Two biased qubits with Heisenberg exchange, and one mode with tilted coupling

With Pauli matrices X, Y, Z and an untruncated oscillator a, in units of a's quantum,
H = 0.1(X₁ + X₂) + 1.5(Z₁ + Z₂) + 0.25(X₁X₂ + Y₁Y₂ + Z₁Z₂) + a†a + (0.4(X₁ + X₂) + 0.2(Z₁ + Z₂))(a + a†).
Bound the ground energy E from below, by sums of squares and by constraints on the ground state's moments.

Bounds are rounded outwards (lower ones down, upper ones up). Gaps and percentages come from the printed numbers.

H is real and commutes with the relabelling (2 → 1, 1 → 2). A Ritz state with up to 10 quanta gives E ≤ −3.10657292, which is S ≈ 0.350 below the uncoupled level at −2.757. Dropping the square A†A with A = 0.4(X₁ + X₂) + 0.2(Z₁ + Z₂) + a leaves −0.4 + 0.1(X₁ + X₂) + 1.5(Z₁ + Z₂) − 0.07X₁X₂ − 0.16(X₁Z₂ + Z₁X₂) + 0.25Y₁Y₂ + 0.17Z₁Z₂, so E ≥ −3.2924, a gap of 0.53 S.

Any other squares A†A may be dropped too, if what remains acts on the qubits alone. Letting A combine a, a† and qubit operators of the same symmetry gives −3.1102, closing 98% of that gap. Further terms in A, the best pair first, with the runners-up in brackets:
X₁X₂a and X₁X₂a†: −3.1090, 99% closed (in their place, the pair with Z₁Z₂a would reach about −3.1095 and that with Y₁Y₂a −3.1098).
(X₁a + X₂a) and (X₁a† + X₂a†): −3.106611, 99.98% closed (in their place, the pair with Y₁Y₂a would reach about −3.108791 and that with Z₁Z₂a −3.108791).

Pruned and rounded, such a certificate is H = R + Σ Qᵢⱼvᵢ†vⱼ, with Q positive semidefinite and given by its lower triangle:
v = (X₁ + X₂, i(Y₁ + Y₂), Z₁ + Z₂, a, a†),
Q = [0.437; −0.402, 0.395; −0.006, 0.045, 0.068; 0.28, −0.124, 0.224, 0.958; 0.12, −0.124, −0.024, 0, 0.042].
Expanding reproduces H's terms with oscillators, here up to adjoints and relabelling:
X₁a: 0.28 + 0.12 = 0.4
Z₁a: 0.224 − 0.024 = 0.2
a†a: 0.958 + 0.042 = 1
iY₁a: 0.124 − 0.124 = 0
What remains is R = −1.842 + 0.01(X₁ + X₂) + 0.696(Z₁ + Z₂) − 0.624X₁X₂ + 0.012(X₁Z₂ + Z₁X₂) − 0.54Y₁Y₂ + 0.114Z₁Z₂, whose lowest eigenvalue gives E ≥ −3.124. This short version closes 91% of the first gap.

Allowing every A that is linear in the oscillator is the same as minimizing ⟨H⟩ over moments of degree 2 with all ⟨A†A⟩ ≥ 0, and gives −3.10657390. An eigenstate also has ⟨[H, O]⟩ = 0.
A ground state has ⟨O†[H, O]⟩ ≥ 0 as well, since O cannot lower its energy. One case limits the fourth moment:
O = a²: ⟨0.8(X₁a†²a + X₂a†²a) + 0.4(Z₁a†²a + Z₂a†²a) + 2a†²a²⟩ ≤ 0.

In the table O runs over the products whose commutator fits the degree, and ⟨Oᵢ†[H, Oⱼ]⟩ is a positive matrix. A row keeps the bound from a subset of its constraints if that came out higher.
constraints | moments | lower bound | gap/S | time
degree 2: squares | 33 | −3.10657390 | 2.8e-6 | 10 ms
and [H, O] | 33 | −3.10657354 | 1.8e-6 | 10 ms
and O†[H, O] | 33 | −3.10657354 | 1.8e-6 | 30 ms
degree 4: squares alone | 80 | −3.10657390 | 2.8e-6 | 20 ms
and O†[H, O] for O = a² | 80 | −3.10657328 | 1.0e-6 | 30 ms
and [H, O] | 80 | −3.10657298 | 1.7e-7 | 30 ms
and O†[H, O] | 80 | −3.10657298* | 1.7e-7 | 0.1 s
*Proved, but the solver was too inaccurate to tell whether these constraints give more.
Squares of degree 4 alone gain nothing, as their quartic terms cannot cancel. The solver's residuals are bounded with the ground state's ‖aᵏψ‖ ≤ 1.2ᵏ, which follows from taking those powers for O. Maximizing ⟨H⟩ under the last row's constraints gives E ≤ −3.1065728 with no trial state.

With ⟨H⟩ held below the Ritz bound, the sixth row encloses these moments of the equal mixture of ground states:
moment | first row's optimum (uncertified) | proved
⟨X₁⟩ | −0.291 | [−0.2911, −0.2910]
⟨Z₁⟩ | −0.944 | [−0.9441, −0.9440]
⟨X₁X₂⟩ | 0.110 | [0.1100, 0.1101]
⟨Y₁Y₂⟩ | −0.003 | [−0.0032, −0.0031]
⟨Z₁Z₂⟩ | 0.893 | [0.8931, 0.8932]
⟨X₁a⟩ | −0.256 | [−0.2560, −0.2559]
⟨Z₁a⟩ | −0.556 | [−0.5557, −0.5556]
⟨a²⟩ | 0.427 | [0.4270, 0.4271]
⟨a†a⟩ | 0.388 | [0.3879, 0.3880]